Stacking of close-packed layers, with J₁, J₂, J₃ and K

An infinite stack of close-packed layers has each layer in position A, B or C, unlike the one below. Let σᵢ = +1 if the step to layer i is A→B, B→C or C→A, and −1 otherwise. The energy is the sum over i of w = −J₁σᵢ₋₁σᵢ − J₂σᵢ₋₂σᵢ − J₃σᵢ₋₃σᵢ − Kσᵢ₋₅σᵢ₋₃σᵢ₋₂σᵢ. Bound the least energy per layer, E₀, over all sequences, for (J₁, J₂, J₃, K) = (−2, −4, 3, −3), (−1, 4, −1, −5) and (3, −1, −1, −2).

Call a layer h if its two neighbours have the same position, and c otherwise. Then σ changes sign exactly at the h layers, so the letters fix every term. A sequence is a walk v → v′ on 16 states, the last four symbols, and w(x) is the cost of appending x. For any function u, u(v′) − u(v) telescopes, so E₀ ≥ min [w + u(v′) − u(v)] over all steps. Any cycle's mean cost is an upper bound, and the best u reaches the minimum mean cycle.

For (−2, −4, 3, −3), no step is cheaper than appending h to cchc, so E₀ ≥ −2 − 4 − 3 − 3 = −12. Howard's policy iteration chooses one step p from each state, at first the cheapest. It keeps the best cycle, reroutes the states that miss it, and solves u(v) = w − (cycle mean) + u(v′) along p. The next round takes the steps of least w + u(v′). The table gives each round's p, after rerouting, and its u.

v | w(c) | w(h) | p₁ | u₁ | p₂ | u₂
cccc | 6 | −6 | h | −8 | h | −8
ccch | −2 | 2 | c | −6 | c | −6
cchc | 12 | −12 | h | −8 | h | −8
cchh | −8 | 8 | c | −6 | c | −6
chcc | 0 | 0 | c | 0 | h | −2
chch | 4 | −4 | h | 0 | h | 0
chhc | 6 | −6 | h | −2 | h | −2
chhh | −2 | 2 | c | −6 | c | −6
hccc | 0 | 0 | c | −4 | c | −4
hcch | 4 | −4 | h | −6 | h | −6
hchc | 6 | −6 | h | −2 | h | −2
hchh | −2 | 2 | c | 0 | c | 0
hhcc | 6 | −6 | h | −8 | h | −8
hhch | −2 | 2 | c | 0 | c | 0
hhhc | 12 | −12 | h | −8 | h | −8
hhhh | −8 | 8 | c | −12 | c | −12

Gaps are relative to the full range of the energy per layer, from the minimum to the maximum mean cycle, 12.
Round 1: repeating (hchch) = 10H gives E₀ ≤ −4. The worst step, chcc → hcch, gives E₀ ≥ −6, a gap of 17%.
Round 2: repeating (hchch) = 10H gives E₀ ≤ −4. Take u = u₂. Then no excess Δ = w + u(v′) − u(v) + 4 is negative:

v | u | Δ(c) | Δ(h)
cccc | −8 | 10 | 0
ccch | −6 | 0 | 6
cchc | −8 | 22 | 0
cchh | −6 | 0 | 12
chcc | −2 | 2 | 0
chch | 0 | 6 | 0
chhc | −2 | 4 | 0
chhh | −6 | 0 | 0
hccc | −4 | 0 | 2
hcch | −6 | 6 | 0
hchc | −2 | 10 | 0
hchh | 0 | 0 | 0
hhcc | −8 | 14 | 0
hhch | 0 | 0 | 6
hhhc | −8 | 16 | 0
hhhh | −12 | 0 | 12

Δ vanishes along hchh → chhc → hhch → hchc → chch → hchh, which repeats (chchh), the polytype 10H with layers ABCBABACAB, so E₀ = (J₁ + 3J₂ − 3J₃ − K)/5 = −4. Other cycles, such as (chchhh) = 6H and (chchhhh) = 14H, have no excess either. In all, 10 steps on 8 states lie on such cycles. The largest eigenvalue of their adjacency matrix is the root 1.2032 of x⁷ − x² − x − 1, whose logarithm, 0.185, is the residual entropy per layer. Now vary J₂ alone. As E₀ is concave, certificates at the crossings and limits (not shown) prove the whole table.

a ground state | E₀ | range
(ch) = 4H | 3 + J₂ | J₂ ≤ −23/2
(chchh) = 10H | (3J₂ − 8)/5 | −23/2 ≤ J₂ ≤ −4
(chchhhh) = 14H | (J₂ − 24)/7 | −4 ≤ J₂ ≤ −1/2
(chhhh) = 15R | (−18 − J₂)/5 | −1/2 ≤ J₂ ≤ 7
(c) = 3C | 2 − J₂ | J₂ ≥ 7

For (−1, 4, −1, −5), no step is cheaper than appending h to chhh, so E₀ ≥ −1 − 4 − 1 − 5 = −11.

v | w(c) | w(h) | p₁ | u₁ | p₂ | u₂ | p₃ | u₃
cccc | 3 | −3 | h | −30 | h | 0 | h | 4
ccch | −1 | 1 | c | −28 | c | −2/5 | c | 2
cchc | 1 | −1 | h | −28 | c | −14/5 | h | −2
cchh | 1 | −1 | h | −10 | c | 32/5 | c | 0
chcc | −7 | 7 | c | −42 | c | −36/5 | c | 0
chch | 9 | −9 | h | −28 | c | −2/5 | h | −6
chhc | −9 | 9 | c | −28 | h | 2 | c | −6
chhh | 11 | −11 | h | −10 | c | 32/5 | h | 4
hccc | −7 | 7 | c | −36 | c | −18/5 | c | 2
hcch | 9 | −9 | h | −18 | h | 4/5 | h | −4
hchc | −9 | 9 | c | −50 | c | −64/5 | c | −4
hchh | 11 | −11 | h | −20 | h | −6/5 | h | −2
hhcc | 3 | −3 | h | −20 | c | 14/5 | h | −2
hhch | −1 | 1 | c | −50 | c | −52/5 | c | 0
hhhc | 1 | −1 | h | −50 | h | −8 | c | 4
hhhh | 1 | −1 | h | 0 | c | −18/5 | c | 10

Gaps are relative to the full range, 14.
Round 1: repeating (h) = 2H gives E₀ ≤ −1. The worst step, hhhh → hhhc, gives E₀ ≥ 1 − 50 = −49, a gap of 343%.
Round 2: repeating (hcccc) = 10H gives E₀ ≤ −17/5. The worst step, chhh → hhhh, gives E₀ ≥ −11 − 18/5 − 32/5 = −21, a gap of 126%.
Round 3: repeating (cchh) = 12R gives E₀ ≤ −5. Take u = u₃. Then no excess Δ = w + u(v′) − u(v) + 5 is negative:

v | u | Δ(c) | Δ(h)
cccc | 4 | 8 | 0
ccch | 2 | 0 | 4
cchc | −2 | 8 | 0
cchh | 0 | 0 | 8
chcc | 0 | 0 | 8
chch | −6 | 16 | 0
chhc | −6 | 0 | 20
chhh | 4 | 16 | 0
hccc | 2 | 0 | 12
hcch | −4 | 16 | 0
hchc | −4 | 0 | 12
hchh | −2 | 12 | 0
hhcc | −2 | 12 | 0
hhch | 0 | 0 | 4
hhhc | 4 | 0 | 0
hhhh | 10 | 0 | 4

Δ vanishes along cchh → chhc → hhcc → hcch → cchh, which repeats (cchh), the polytype 12R with layers ABCACABCBCAB, so E₀ = K = −5. The only other such cycle, (cccchchhhhch) = 36R, shares no state with it, so there is no residual entropy. Now vary J₂ alone.

a ground state | E₀ | range
(ch) = 4H | 5 + J₂ | J₂ ≤ −11
(cchch) = 15R | (3 + 3J₂)/5 | −11 ≤ J₂ ≤ −10
(cchchhhhch) = 10H | (J₂ − 17)/5 | −10 ≤ J₂ ≤ −8
(cchh) = 12R | −5 | −8 ≤ J₂ ≤ 8
(h) = 2H | 3 − J₂ | J₂ ≥ 8

For (3, −1, −1, −2), no step is cheaper than appending c to ccch, so E₀ ≥ −3 − 1 − 1 − 2 = −7.

v | w(c) | w(h) | p₁ | u₁ | p₂ | u₂
cccc | 1 | −1 | h | 0 | h | 0
ccch | −7 | 7 | c | −2 | c | −2
cchc | −1 | 1 | c | 2 | c | 2
cchh | −5 | 5 | c | 0 | c | 0
chcc | −3 | 3 | c | 0 | c | 0
chch | −3 | 3 | c | −2 | c | −2
chhc | −5 | 5 | c | 2 | c | 2
chhh | −1 | 1 | c | 8 | c | 0
hccc | −3 | 3 | c | 0 | c | 0
hcch | −3 | 3 | c | 2 | c | 2
hchc | −5 | 5 | c | −2 | c | −2
hchh | −1 | 1 | c | 4 | c | 4
hhcc | 1 | −1 | h | 4 | h | 4
hhch | −7 | 7 | c | −6 | c | −6
hhhc | −1 | 1 | c | 6 | h | −2
hhhh | −5 | 5 | c | 4 | c | −4

Gaps are relative to the full range, 8.
Round 1: repeating (hcccc) = 10H gives E₀ ≤ −3. The worst step, hhhc → hhch, gives E₀ ≥ 1 − 6 − 6 = −11, a gap of 100%.
Round 2: repeating (hcccc) = 10H gives E₀ ≤ −3. Take u = u₂. Then no excess Δ = w + u(v′) − u(v) + 3 is negative:

v | u | Δ(c) | Δ(h)
cccc | 0 | 4 | 0
ccch | −2 | 0 | 12
cchc | 2 | 0 | 0
cchh | 0 | 0 | 8
chcc | 0 | 0 | 8
chch | −2 | 0 | 12
chhc | 2 | 0 | 0
chhh | 0 | 0 | 0
hccc | 0 | 0 | 4
hcch | 2 | 0 | 4
hchc | −2 | 0 | 8
hchh | 4 | 0 | 0
hhcc | 4 | 0 | 0
hhch | −6 | 0 | 20
hhhc | −2 | 8 | 0
hhhh | −4 | 0 | 8

Δ vanishes along ccch → cchc → chcc → hccc → cccc → ccch, which repeats (cccch), the polytype 10H with layers ABCABCBACB, so E₀ = (J₃ + 3K − 3J₁ − J₂)/5 = −3. Other cycles, such as (cccchch) = 7H, have no excess either. In all, 8 steps on 7 states lie on such cycles. The largest eigenvalue of their adjacency matrix is the root 1.1237 of x⁵ + x⁴ − x² − x − 1, whose logarithm, 0.117, is the residual entropy per layer. Now vary J₂ alone.

a ground state | E₀ | range
(ch) = 4H | 2 + J₂ | J₂ ≤ −7
(cchch) = 15R | (3J₂ − 4)/5 | −7 ≤ J₂ ≤ −9/2
(cccchch) = 7H | (J₂ − 20)/7 | −9/2 ≤ J₂ ≤ −1
(cccch) = 10H | (−16 − J₂)/5 | −1 ≤ J₂ ≤ 4
(c) = 3C | −J₂ | J₂ ≥ 4